The quadrupole moment Θ_xx of divinyl ether from density matrices under an energy cap

Divinyl ether, C₄H₆O, is the planar all-trans zigzag CH₂–CH–O–CH–CH₂, numbered 1 to 5 in that order. Its chain bonds lie in the yz plane at ±30° to +y, with the even atoms towards +z, and all its angles are 120°. Its bonds, and their symmetric copies, are C1–C2 = 1.34, C2–O3 = 1.36 and C–H = 1.09 Å. Ĥ is the Coulomb Hamiltonian of 6 π electrons (32 more are frozen) in 5 orbitals: π₁² π₂² π₃² of Hartree–Fock (RHF) in cc-pVDZ, and the 2 virtual π combinations closest to the STO-3G space. Its rounded integrals define a finite-basis problem, not the continuum one. Energies are in mEh, with totals counted from E(RHF) = −229.778 Eh. The Fock levels are π₁ −621 (70% on O3), π₂ −390, π₃ −320 (28% each on C1 and C5), π₄ 271 and π₅ 316 (26% each on C2 and C4). Percentages are uncertified weights of orbitals on atoms and, below, of vectors in excitations i → a of the RHF determinant (only the largest are listed).

ψ is the lowest of 28 ¹A₁ states (in C₂v), and A is the quadrupole moment Θ_xx, ½Σq(3x² − r²) over all charges q, about the centre of nuclear charge (in ea₀²). Operators are projected on these states. Enclose ⟨A⟩ in ψ by semidefinite programs over the 106 elements of the one- and two-electron density matrices, given the electron number N, the spin S and an upper bound U on the energy. Bounds are rounded outwards. Widths are taken from the printed bounds; other table entries, intermediate steps and diagnostics use unrounded values.

The one-electron matrix of A has the rounded eigenvalues −0.64, 1.68, 1.71, 8.59, 8.67, and the nuclei and frozen electrons add −23.73. Filling the unrounded ones from either end with 3 pairs gives A₋ = −18.3 ≤ A ≤ A₊ = 14.3. Shell by shell, RHF gives −23.731 (nuclei and frozen electrons) − 2×0.181 (π₁) + 2×4.589 (π₂) + 2×4.980 (π₃) ≈ −4.96. Every state has ⟨O†O⟩ ≥ 0 for O ~ aa (D), a†a† (Q) and a†a (G), and ⟨O†O + OO†⟩ ≥ 0 for aaa (T1) and a†aa (T2). For O ~ a†a that keep its spin and spatial symmetry, the eigenstate ψ also obeys 4 Brillouin equations ⟨[Ĥ, O]⟩ = 0 (B) and, being the lowest, stability, ⟨[O†, [Ĥ, O]]⟩ ≥ 0 (St). So ⟨A⟩ lies between the extremes of A over all density matrices that pass these tests and have ⟨Ĥ⟩ ≤ U; no gap is needed. With U = −51.75, from full CI, verified dual solutions give these intervals, whose widths are in units of 0.0989, the distance from RHF's −4.9561 to the uncertified true −5.0550:
conditions | largest block | seconds | energy ≥ | ⟨A⟩ | width
D and occupations ≤ 2 | 9 | 0.19 | −1140 | [−18.3, 13.5] | 320
DQ | 9 | 0.21 | −69 | [−7.0, −3.1] | 39
DQG | 13 | 0.36 | −52.29 | [−5.41, −4.67] | 7.5
DQG + B | 13 | 0.31 | −52.29 | [−5.09, −4.98] | 1.1
DQG + T1 + T2 | 63 | 2.0 | −51.758 | [−5.098, −5.012] | 0.87
DQG + T1 + T2 + B | 63 | 2.0 | −51.758 | [−5.0600, −5.0500] | 0.10

B removes 85% of the DQG width. It cannot raise the energy bound, since the relaxed set is closed under orbital rotations. T1 and T2 take the distance from that bound to U from 0.54 to 0.008, for which a square-root law predicts a width of 0.74×√(0.008/0.54) ≈ 0.090; it is 0.086. Keeping occupations between 0 and 2, DQG + B gives [−5.09, −4.95] without D, [−5.13, −4.65] without Q and [−5.30, −4.45] without G.

On states of this N and S, with the squares O†O sorted by O's spin, the DQG certificates read, with rounded multipliers, A + 5.41 ⪰ 0.337(U − Ĥ) + squares, whose mean in ψ includes 65% from singlet G, 15% from singlet Q and 11% from triplet G; and −4.67 − A ⪰ 0.340(U − Ĥ) + squares, whose mean in ψ includes 60% from singlet G, 17% from singlet Q and 11% from triplet G. DQG's extreme one-electron density matrices (uncertified) differ most in:
element | of A | at the minimum | in ψ | at the maximum
π₃–π₅ | 3.45 | −0.038 | −0.016 | 0.019
π₂–π₄ | 3.43 | −0.034 | −0.006 | 0.014
π₅ | 4.83 | 0.064 | 0.063 | 0.062
π₁–π₅ | 0.51 | −0.009 | −0.006 | −0.007
The minimum has |⟨[Ĥ, O]⟩| = 38 for the rotation of π₃ into π₅, and a violated doublet T2 condition, led by a†(π₃) a(π₄) a(π₃). The maximum has |⟨[Ĥ, O]⟩| = 38 for the rotation of π₃ into π₅, and a violated doublet T2 condition, led by a†(π₃) a(π₄) a(π₃).

Looser caps give these intervals, beside the extremes over genuine states under the same cap:
cap U | all ¹A₁ states (uncertified) | DQG | DQG + B | DQG + B + St
none | – | [−18.3, 14.3] | [−11.8, 12.9] | [−8.6, 6.3]
0 (RHF) | [−8.6, −1.4] | [−8.6, −1.3] | [−5.6, −4.0] | [−5.6, −4.0]
−50.1 (CISD) | [−5.7, −4.4] | [−5.8, −4.3] | [−5.14, −4.91] | [−5.14, −4.91]
−51.75 (full CI) | [−5.096, −5.014] | [−5.41, −4.67] | [−5.09, −4.98] | [−5.09, −4.98]

Under the RHF and CISD caps, DQG + B gives a narrower interval than perfect knowledge of which density matrices belong to states would. With no cap, B and St leave 46% of DQG's interval, and B alone 76%. The RHF value, −4.95612, is first excluded by DQG + B, and DQG + T1 + T2 + B proves that correlation in this space lowers ⟨A⟩ by 0.0938 to 0.1039 ea₀². ⟨A⟩ is negative, as DQ is the first to prove.